Proving Temple's hypothesis for ¹Σ⁺, ³Σ⁺ and ³Π in HeH₃³⁺ (line, R = 1.5 bohr)

Two electrons move in the continuum around fixed nuclei: He, H(1), H(2) and H(3) lie on a line in that order, with spacing R, where R = 1.5. In atomic units Ĥ = h₁ + h₂ + 1/r₁₂, with h = −∇²/2 − 2/r_He − 1/r_H(1) − 1/r_H(2) − 1/r_H(3). Energies omit the nuclear repulsion, 2·1/1.5 + 2/1.5 + 1/3 + 2/3 + 2/4.5 ≈ 4.111. The point group is C∞v, of whose rotations about the z axis only multiples of 45° are used to sort the states. In each of the sectors ¹Σ⁺ (totally symmetric), ³Σ⁺ and ³Π (transforming like x), the levels are E₀ ≤ E₁ ≤ …, with each multiplet counted once. How much repulsion must a bound on E₁ keep for Temple's inequality to bound E₀?

Bounds are rounded outwards (lower ones and ρ down, upper ones up). Gaps and widths come from the printed numbers, and the gaps are rounded up.

For a normalized ψ of K symmetrized correlated Gaussians, λ = ⟨Ĥ⟩ is an upper bound and r = (Ĥ − λ)ψ is the residual. If λ < ρ ≤ E₁, then (Ĥ − E₀)(Ĥ − ρ) ≥ 0, which gives Temple's E₀ ≥ λ − ‖r‖²/(ρ − λ). Even with half its kinetic energy, h is certified to stay above −6.1. So with T the electrons' kinetic energy and any s > 0, Ĥ + c ≥ (T + s)/2 for c = 12.2 + s/2. Dividing the product by Ĥ + c discounts the residual's short wavelengths, and gives the weighted bound E₀ ≥ λ − μ(ρ + c)/(ρ − λ) for a certified μ ≥ 2⟨r|(T + s)⁻¹|r⟩. Both norms are rounded up far enough to cover the rounding of λ.

The states of h below −0.8 are counted by the eigenvalues above 1 of its Birman–Schwinger kernel. Expanding that in 1540 Sturmians, with a bound on the rest, shows that eigenvalue number 18 is at most 0.96, so there are only 17: 7×σ + 4×π + δ. Gaussian orbitals |i⟩ approximate those, and 5×σ + 3×π + δ more, marked °, allow for correlation. Bounds on their residuals prove h ≥ Σ eᵢ|i⟩⟨i| − 0.8(1 − P), where P projects on all 30. These are the main ones used below, with their radius about the centre of charge, their mean inverse distance from each kind of centre (which shows where they sit) and their e:

orbital | √⟨r²⟩ | ⟨1/r_He⟩ | ⟨1/r_H(1)⟩ | ⟨1/r_H(2)⟩ | ⟨1/r_H(3)⟩ | e
1σ | 1.79 | 1.85 | 0.82 | 0.38 | 0.24 | −3.2941
2σ | 1.55 | 0.61 | 0.92 | 1.03 | 0.52 | −2.5122
3σ | 2.19 | 0.53 | 0.78 | 0.75 | 0.81 | −1.9570
1π | 2.17 | 0.54 | 0.60 | 0.44 | 0.29 | −1.5985
4σ | 2.9 | 0.44 | 0.54 | 0.63 | 0.70 | −1.3396
5σ | 3.0 | 0.50 | 0.43 | 0.43 | 0.29 | −1.3002
2π | 2.8 | 0.42 | 0.42 | 0.47 | 0.39 | −1.2381
6σ | 3.5 | 0.44 | 0.41 | 0.34 | 0.34 | −1.0618
3π | 3.9 | 0.32 | 0.37 | 0.32 | 0.29 | −0.9043
4π | 3.9 | 0.32 | 0.31 | 0.30 | 0.30 | −0.8319
5π° | 3.0 | 0.45 | 0.48 | 0.61 | 0.41 | −0.6330
10σ° | 3.2 | 0.85 | 0.66 | 0.42 | 0.68 | −0.4144
7π° | 3.1 | 0.80 | 0.48 | 0.42 | 0.31 | −0.2600

Without repulsion a configuration has its bare energy, the sum of its e. A state with an electron outside P is only known to lie above −3.2941 − 0.8 = −4.0941, a ceiling on every bound from these orbitals. Bazley's projection restores part of the repulsion: by Cauchy–Schwarz, 1/r₁₂ is at least the operator that is (Q r₁₂ Q)⁻¹ on a set Q of configurations and 0 elsewhere, so that replacement lowers every level. A bound is set either by an eigenvalue of the matrix inside Q or by something left outside. Q starts from the lowest two configurations. Each later step adds the lowest one outside if that holds the bound down, and otherwise the one that gains most at that step. The first few give a certificate: with their bare energies D on a diagonal and a rounded matrix M ≥ Q r₁₂ Q, completing squares in D + M⁻¹ − x leaves as many negative ones as there are eigenvalues below x. That is done with the exact M⁻¹ and shown rounded, without terms under 0.0005, and rounding M and x can leave it a little below the table's row for the same configurations. The conclusions use each table's last row, and not these short certificates. Each table also shows how far below λ the two bounds on E₀ fall with that ρ, rounded up.

¹Σ⁺ has 12·13/2 (σ⊗σ) + 7·8/2 (π⊗π) + 2·3/2 (δ⊗δ) = 109 configurations. With K = 256 (46 s), λ = −5.632487, ‖r‖² = 0.123, s = 2, c = 13.2 and μ = 7.33×10⁻⁶.

added to Q | its bare energy | ρ set by | ρ | ρ − λ | Temple gap | weighted gap
nothing |  | 1σ 2σ | −5.807 | −0.174513 | no bound | no bound
(1σ)² | −3.2941 − 3.2941 = −6.5882 | Q's matrix | −5.748 | −0.115513 | no bound | no bound
1σ 2σ | −3.2941 − 2.5122 = −5.8063 | Q's matrix | −5.313 | 0.319487 | 0.385 | 0.000181
1σ 3σ | −3.2941 − 1.9570 = −5.2511 | Q's matrix | −5.304 | 0.328487 | 0.375 | 0.000177
1σ 6σ | −3.2941 − 1.0618 = −4.3559 | Q's matrix | −5.300 | 0.332487 | 0.370 | 0.000175
1σ 10σ° | −3.2941 − 0.4144 = −3.7085 | Q's matrix | −5.297 | 0.335487 | 0.367 | 0.000173
(2σ)² | −2.5122 − 2.5122 = −5.0244 | Q's matrix | −5.295 | 0.337487 | 0.365 | 0.000172
all 109 |  | Q's matrix | −5.268 | 0.364487 | 0.338 | 0.000160

In this order it takes two configurations to lift ρ above λ. For the first three, with x = −5.305:

rows of M | rows of M⁻¹, to four decimals | diagonal of D + M⁻¹ − x
1.190  −0.323  −0.043 | 0.8824  0.1472  0.0578 | −0.4008
−0.323  2.284  −0.888 | 0.1472  0.5211  0.1606 | 0.0198
−0.043  −0.888  2.920 | 0.0578  0.1606  0.3922 | 0.4461

The quadratic form is about 0.446(v₃ + 0.130v₁ + 0.360v₂)² − 0.408(v₁ − 0.310v₂)² + 0.0011v₂². Outside Q nothing is below (2σ)² at −5.0244, so E₁ ≥ −5.305, against the table's −5.304.

³Σ⁺ has 12·11/2 (σ⊗σ) + 7·6/2 (π⊗π) + 2·1/2 (δ⊗δ) = 88 configurations. With K = 256 (45 s), λ = −5.390971, ‖r‖² = 0.0732, s = 2, c = 13.2 and μ = 6.95×10⁻⁶.

added to Q | its bare energy | ρ set by | ρ | ρ − λ | Temple gap | weighted gap
nothing |  | 1σ 3σ | −5.252 | 0.138971 | 0.527 | 0.000398
1σ 2σ | −3.2941 − 2.5122 = −5.8063 | 1σ 3σ | −5.252 | 0.138971 | 0.527 | 0.000398
1σ 3σ | −3.2941 − 1.9570 = −5.2511 | Q's matrix | −4.885 | 0.505971 | 0.145 | 0.000115
1σ 4σ | −3.2941 − 1.3396 = −4.6337 | Q's matrix | −4.872 | 0.518971 | 0.142 | 0.000112
2σ 4σ | −2.5122 − 1.3396 = −3.8518 | Q's matrix | −4.870 | 0.520971 | 0.141 | 0.000112
1σ 6σ | −3.2941 − 1.0618 = −4.3559 | Q's matrix | −4.868 | 0.522971 | 0.140 | 0.000111
3σ 4σ | −1.9570 − 1.3396 = −3.2966 | Q's matrix | −4.866 | 0.524971 | 0.140 | 0.000111
all 88 |  | Q's matrix | −4.849 | 0.541971 | 0.136 | 0.000108

Dropping the repulsion already gives ρ > λ. For the first three, with x = −4.874:

rows of M | rows of M⁻¹, to four decimals | diagonal of D + M⁻¹ − x
2.60  −0.70  0.06 | 0.4110  0.0995  0.0187 | −0.5213
−0.70  3.06  −0.89 | 0.0995  0.3777  0.0968 | 0.0006
0.06  −0.89  3.41 | 0.0187  0.0968  0.3182 | 0.5585

The quadratic form is about 0.558(v₃ + 0.034v₁ + 0.173v₂)² − 0.522(v₁ − 0.184v₂)² + 0.0016v₂². Outside Q nothing is below 1σ 5σ at −4.5943, so E₁ ≥ −4.874, against the table's −4.872.

³Π has 12·7 (σ⊗π) + 7·2 (π⊗δ) = 98 configurations. With K = 256 (75 s), λ = −4.447598, ‖r‖² = 0.103, s = 5, c = 14.7 and μ = 2.09×10⁻⁵. This ψ also reaches ³Φ, which Bazley's bound puts above −4.0941.

added to Q | its bare energy | ρ set by | ρ | ρ − λ | Temple gap | weighted gap
nothing |  | 1σ 2π | −4.533 | −0.085402 | no bound | no bound
1σ 1π | −3.2941 − 1.5985 = −4.8926 | Q's matrix | −4.473 | −0.025402 | no bound | no bound
1σ 2π | −3.2941 − 1.2381 = −4.5322 | 1σ 3π | −4.199 | 0.248598 | 0.415 | 0.000883
1σ 3π | −3.2941 − 0.9043 = −4.1984 | Q's matrix | −4.189 | 0.258598 | 0.399 | 0.000850
1σ 5π° | −3.2941 − 0.6330 = −3.9271 | Q's matrix | −4.183 | 0.264598 | 0.390 | 0.000831
1σ 7π° | −3.2941 − 0.2600 = −3.5541 | Q's matrix | −4.181 | 0.266598 | 0.387 | 0.000825
1σ 4π | −3.2941 − 0.8319 = −4.1260 | Q's matrix | −4.178 | 0.269598 | 0.383 | 0.000816
all 98 |  | Q's matrix | −4.168 | 0.279598 | 0.369 | 0.000788

In this order it takes two configurations to lift ρ above λ. For the first three, with x = −4.191:

rows of M | rows of M⁻¹, to four decimals | diagonal of D + M⁻¹ − x
2.39  −0.53  0.39 | 0.4383  0.0659  −0.0325 | −0.2633
−0.53  3.21  −0.64 | 0.0659  0.3318  0.0471 | −0.0094
0.39  −0.64  3.96 | −0.0325  0.0471  0.2633 | 0.2559

The quadratic form is about −0.263(v₁ − 0.250v₂ + 0.124v₃)² + 0.260(v₃ + 0.150v₂)² + 0.0012v₂². Outside Q nothing is below 1σ 4π at −4.1260, so E₁ ≥ −4.191, against the table's −4.189.

Below, E₀ is enclosed by λ and the smallest gap. Separate Ritz calculations bound E₁ from above. The width of E₀'s enclosure is given relative to the ionization energy (the ion's ground energy, from a separate trial function, less this level's upper bound: −3.294 + 5.632 = 2.338 for ¹Σ⁺, −3.294 + 5.390 = 2.096 for ³Σ⁺, −3.294 + 4.447 = 1.153 for ³Π).

sector | leading configurations of E₀ → E₁ (uncertified) | E₀ | width | E₁ | E₁ − E₀
¹Σ⁺ | (1σ)² (76%) → 1σ 2σ (60%) | [−5.632647, −5.632487] | 0.0068% | [−5.268, −5.235] | [0.364, 0.398]
³Σ⁺ | 1σ 2σ (95%) → 1σ 3σ (90%) | [−5.391079, −5.390971] | 0.0052% | [−4.849, −4.842] | [0.541, 0.550]
³Π | 1σ 1π (88%) → 1σ 2π (82%) | [−4.448386, −4.447598] | 0.068% | [−4.168, −4.153] | [0.279, 0.296]

The lowest triplet is ³Σ⁺, as the same methods give ³Π ≥ −4.448386 and at least −4.0941 in every other sector.